Quantum bond vibrations in a C₁₈H₁₂ skeleton with one five-membered ring, two six-membered rings and one eight-membered ring

In a Su–Schrieffer–Heeger model without Coulomb terms, 18 π electrons in all, each of spin ½, move on 18 carbon atoms, bonded along 1–2–3–4–5–6–1, 3–12–11–10–9–8–7–4, 7–18–17–16–8, 9–13–14–15–16. The one-electron matrix h has −t on each of the 21 bonds, and each t is the coordinate of its own untruncated oscillator, with the potential (t − 1)²/κ and the quantum ω. In units of an unstrained bond's hopping, κ = 0.5 and ω = 0.2. Enclose the ground energy E, counted from the free oscillators' zero-point energy.

Bounds are rounded outwards (lower ones down, upper ones up), and both terms of a bond's energy are rounded so as to lower it. The tables' gaps come from the printed numbers.

At t = 1, det(x + h) = x(x¹⁷ − 21x¹⁵ + 180x¹³ − 2x¹² − 820x¹¹ + 26x¹⁰ + 2165x⁹ − 130x⁸ − 3380x⁷ + 318x⁶ + 3033x⁵ − 400x⁴ − 1422x³ + 244x² + 265x − 56). The occupied Hückel levels are −2.505, −2.141, −1.802, −1.517, −1.341, −1.131, −0.903, −0.703, −0.222, which before rounding give −24.534. A Lewis structure that doubles 1–6, 2–3, 4–5, 7–8, 9–10, 11–12, 13–14, 15–16, 17–18, at t = 1.5, gives E ≤ −9·2.5 = −22.5.

At any geometry the electrons' energy is at least −tr|X|, with X = h − μ, and tr|X| ≤ tr(A + XA⁻¹X)/2 for every matrix A > 0. That is quadratic in the t's, so H lies above a set of softened harmonic oscillators. For μ = 0 and a diagonal A, each atom adds −A/2. A bond gains −ct², with c the mean of 1/A on its two atoms, and its ground energy is −c/(1 − κc) + (ω/2)(√(1 − κc) − 1).
A = 2, as in McClelland's bound, gives E ≥ −18·1 − 21(0.6667 + 0.0134) = −32.2821. Better, take A = 1.9 on the twelve atoms with two bonds and 2.3 on the six atoms with three bonds:
eight bonds of type 2–2: c = 10/19, 1 − κc = 14/19, energy −0.7143 − 0.0142
eight bonds of type 2–3: c = 210/437, 1 − κc = 332/437, energy −0.6326 − 0.0129
five bonds of type 3–3: c = 10/23, 1 − κc = 18/23, energy −0.5556 − 0.0116
So E ≥ −(12·1.9 + 6·2.3)/2 − 8·0.7285 − 8·0.6455 − 5·0.5672 = −32.128.

From above, relaxing the bonds to t = 1 + κp, with p the bond order, moves the levels to −3.19, −2.77, −2.34, −2.00, −1.72, −1.47, −1.20, −0.92, −0.31, at an elastic cost of 3.659. From the unrounded levels, that determinant gives E ≤ −28.185, and mixing in states with one phonon and one electron–hole pair gives E ≤ −28.301 (40 ms). The unrounded levels' HOMO–LUMO gap goes from 0.222 to 0.311. The tables give upper minus lower bound relative to the upper bound's gain over Hückel, here 3.767. The choice A = |X|, with μ at the Fermi level, makes the inequality exact at one geometry. At the relaxed one its diagonal is 1.75, 1.69, 2.02, 1.97, 1.72, 1.73, 1.88, 1.90, 2.02, 1.53, 1.74, 1.54, 1.65, 1.76, 1.65, 2.01, 1.60, 1.69. The first two rows are worked above, and the last bound is a separate certificate with a full matrix A.
A | E ≥ | gap
a number | −32.2821 | 106%
by number of bonds | −32.128 | 102%
|X| with every t ≈ 1.29 | no bound: the oscillators are unstable | undefined
|X| at the relaxed geometry | no bound: the oscillators are unstable | undefined
optimized (20 ms) | −28.807 | 13%

The optimized A leaves frequencies of 0.52 to 0.88 times ω. Against the determinant it loses 0.622, 17% of that in the potential's minimum and 83% in zero-point energy, while the phonon admixture gains 0.116. Uncertified:
bonds | Hückel p | relaxed t | mean t in the lower bound
1–2 | 0.68 | 1.34 | 1.34
1–6 | 0.64 | 1.32 | 1.31
2–3 | 0.59 | 1.30 | 1.29
3–4 | 0.52 | 1.27 | 1.25
3–12 | 0.50 | 1.23 | 1.25
4–5 | 0.63 | 1.32 | 1.30
4–7 | 0.41 | 1.18 | 1.21
5–6 | 0.66 | 1.33 | 1.34
7–8 | 0.53 | 1.28 | 1.24
7–18 | 0.59 | 1.29 | 1.28
8–9 | 0.48 | 1.23 | 1.24
8–16 | 0.51 | 1.26 | 1.26
9–10 | 0.51 | 1.26 | 1.25
9–13 | 0.61 | 1.31 | 1.29
10–11 | 0.65 | 1.31 | 1.32
11–12 | 0.66 | 1.34 | 1.32
13–14 | 0.63 | 1.32 | 1.33
14–15 | 0.69 | 1.35 | 1.33
15–16 | 0.55 | 1.28 | 1.29
16–17 | 0.54 | 1.27 | 1.24
17–18 | 0.69 | 1.35 | 1.36

one change | range of relaxed t | E ≥, relaxed A | E ≥, optimized A | E ≤ | gap
ω = 0.03 | as above | unstable | −28.310 | −28.205 | 2.9%
ω = 0.3 | as above | unstable | −29.055 | −28.349 | 19%
ω = 0.5 | as above | unstable | −29.509 | −28.430 | 28%
ω = 1 | as above | unstable | −30.520 | −28.588 | 48%
κ = 0.1 | 1.04 to 1.07 | −25.436 | −25.419 | −25.292 | 17%
κ = 0.2 | 1.08 to 1.14 | −26.339 | −26.281 | −26.047 | 15%
κ = 0.3 | 1.12 to 1.21 | −27.251 | −27.131 | −26.801 | 15%
κ = 1.2 | 1.32 to 2.05 | unstable | −34.574 | −33.590 | 11%
κ = 1.5 | 1.39 to 2.36 | unstable | −37.039 | −35.934 | 9.7%